Lowest energy at 5/2 flux quanta per cell in a rectangular lattice with plane group p2mg

A spinless charge in the infinite plane has H = (−i∇ − A)² + V, with

V = −0.6 C₁ + 0.8 C₂ + 0.8 C₃
C₁ = cos y
C₂ = sin x sin y
C₃ = cos 2x cos y

The coordinates are the phases bᵢ·r of the cell's reciprocal basis, so ∇² = ∂x² + 2∂y², with energies in units of ħ²b₁²/2m. Reciprocal vectors G = (h, j) have integer entries, and |G|² = h² + 2j². Lengths are in units of 1/b₁. The field B = curl A is uniform, and B times the cell's area is 2π × 5/2. Bound the bottom E₀ of the spectrum.

Bounds are rounded outwards (lower ones down, upper ones up) unless marked ≈, and the factors exp(−X/2) and √(1 − exp(−X)) below are rounded up. Percentages come from the printed numbers.

The cell's area is 4π²/√2, so B ≈ 0.562698, and without V the Landau levels are (2n + 1)B. Term by term V ≥ −(0.6×1 + 0.8×1 + 0.8×1) = −2.2, and subdividing the cell proves V ≥ v = −1.62. Hence E₀ ≥ B + v ≥ −1.058. By the diamagnetic inequality, E₀ is also at least its value with no field, which plane waves put above −0.168. To mix the two, let K = (−i∇ − A)² ≥ B and write H = 0.5K + (0.5K + V). The bracket is at least the bottom of −0.5∇² + V, which plane waves put above −0.319. So E₀ ≥ 0.5B − 0.319 ≥ −0.038, better than either.

Let P project on the lowest Landau level. It turns a wave exp(iG·r) into exp(−X/2) times a unitary, with X = |G|²/2B. These are the waves of V and V²:

wave | G² | sum of coefficients' sizes ≤ | X | exp(−X/2) ≤
C₁ | 2 | 1 | 1.777 | 0.412
C₂ | 3 | 1 | 2.67 | 0.264
C₃ | 6 | 1 | 5.33 | 0.070
C₄ = cos 2x | 4 | 1 | 3.55 | 0.170
C₅ = cos 2y | 8 | 1 | 7.11 | 0.029
C₆ = sin x sin 2y | 9 | 1 | 8.00 | 0.019
C₇ = cos 2x cos 2y | 12 | 1 | 10.7 | 0.005
C₈ = cos 4x | 16 | 1 | 14.2 | 0.001
C₉ = sin 3x sin 2y | 17 | 1 | 15.1 | 0.001
C₁₀ = cos 4x cos 2y | 24 | 1 | 21.3 | 0.001

So ‖PVP‖ ≤ 0.6×0.412 + 0.8×0.264 + 0.8×0.07 = 0.5144. Each wave leaks out of the level with amplitude √(1 − exp(−X)), so the squared coupling to higher levels is at most (0.6×0.912 + 0.8×0.965 + 0.8×0.998)² ≤ 4.485. It's also at most ‖PV²P‖, and
V² = 0.5 − 0.64 C₄ + 0.18 C₅ − 0.8 C₆ − 0.32 C₇ + 0.16 C₈ + 0.32 C₉ + 0.16 C₁₀
makes that at most 0.5 + 0.64×0.17 + 0.18×0.029 + 0.8×0.019 + 0.32×0.005 + 0.16×0.001 + 0.32×0.001 + 0.16×0.001 ≤ 0.632. The two blocks of H are at least B − 0.5144 ≥ 0.0482 and 3B + v ≥ 0.0680. The 2×2 matrix with that diagonal and squared coupling 0.632 gives E₀ ≥ −0.737, which is no improvement. From above, the level's Gaussian state damps each wave by exp(−X). Centred at (1/2, 11/6)π, where C₁ ≈ 0.87, C₂ ≈ −0.50 and C₃ ≈ −0.87, it gives E₀ ≤ 0.444.

The unitaries for (1, 0) and (0, 1) commute up to exp(±2πi × 2/5), so they reduce to 5×5 clock and shift matrices, times phases exp(iθ₁) and exp(iθ₂). Now let P keep N levels. At each θ, Ritz's method gives an upper bound. Any E < (2N + 1)B + v is a lower one if no eigenvalue falls below it on subtracting [PV²P − (PVP)²]/[(2N + 1)B + v − E] (Schur). The best state's energy is stationary in θ, so a grid of half-spacing δ misses it by at most ½Σ|V(G)|(|h| + |j|)²δ² ≈ 5.50δ², an allowance that the lower bounds include.

N | (2N + 1)B + v | E₀ ≥ | E₀ ≤ | width/(B − E₀) | allowance for θ | time
1 | 0.07 | −0.533 | 0.267 | 198% | 0.0067 | 0.4 s
2 | 1.19 | −0.066 | 0.260 | 81% | 0.0067 | 0.3 s
4 | 3.44 | 0.127 | 0.197 | 17% | 0.00074 | 2.4 s
8 | 7.95 | 0.1557 | 0.1620 | 1.6% | 0.00074 | 4.4 s
20 | 21.45 | 0.15717 | 0.15793 | 0.19% | 0.00074 | 17 s

So 0.15717 ≤ E₀ ≤ 0.15793, and the lattice lowers the energy by between 0.40476 and 0.40553. The table's percentages take B − E₀ as 0.40476. The lowest level's upper bound alone finds 73% of the proved 0.40476. At other fields:

flux quanta | B | E₀ | B − E₀
0 | 0 | [−0.168, −0.167] | [0.167, 0.168]
2 | 0.4502 | [0.073, 0.075] | [0.375, 0.378]
5/2 | 0.562698 | [0.15717, 0.15793] | [0.40476, 0.40553]
6 | 1.3505 | [0.734, 0.736] | [0.614, 0.617]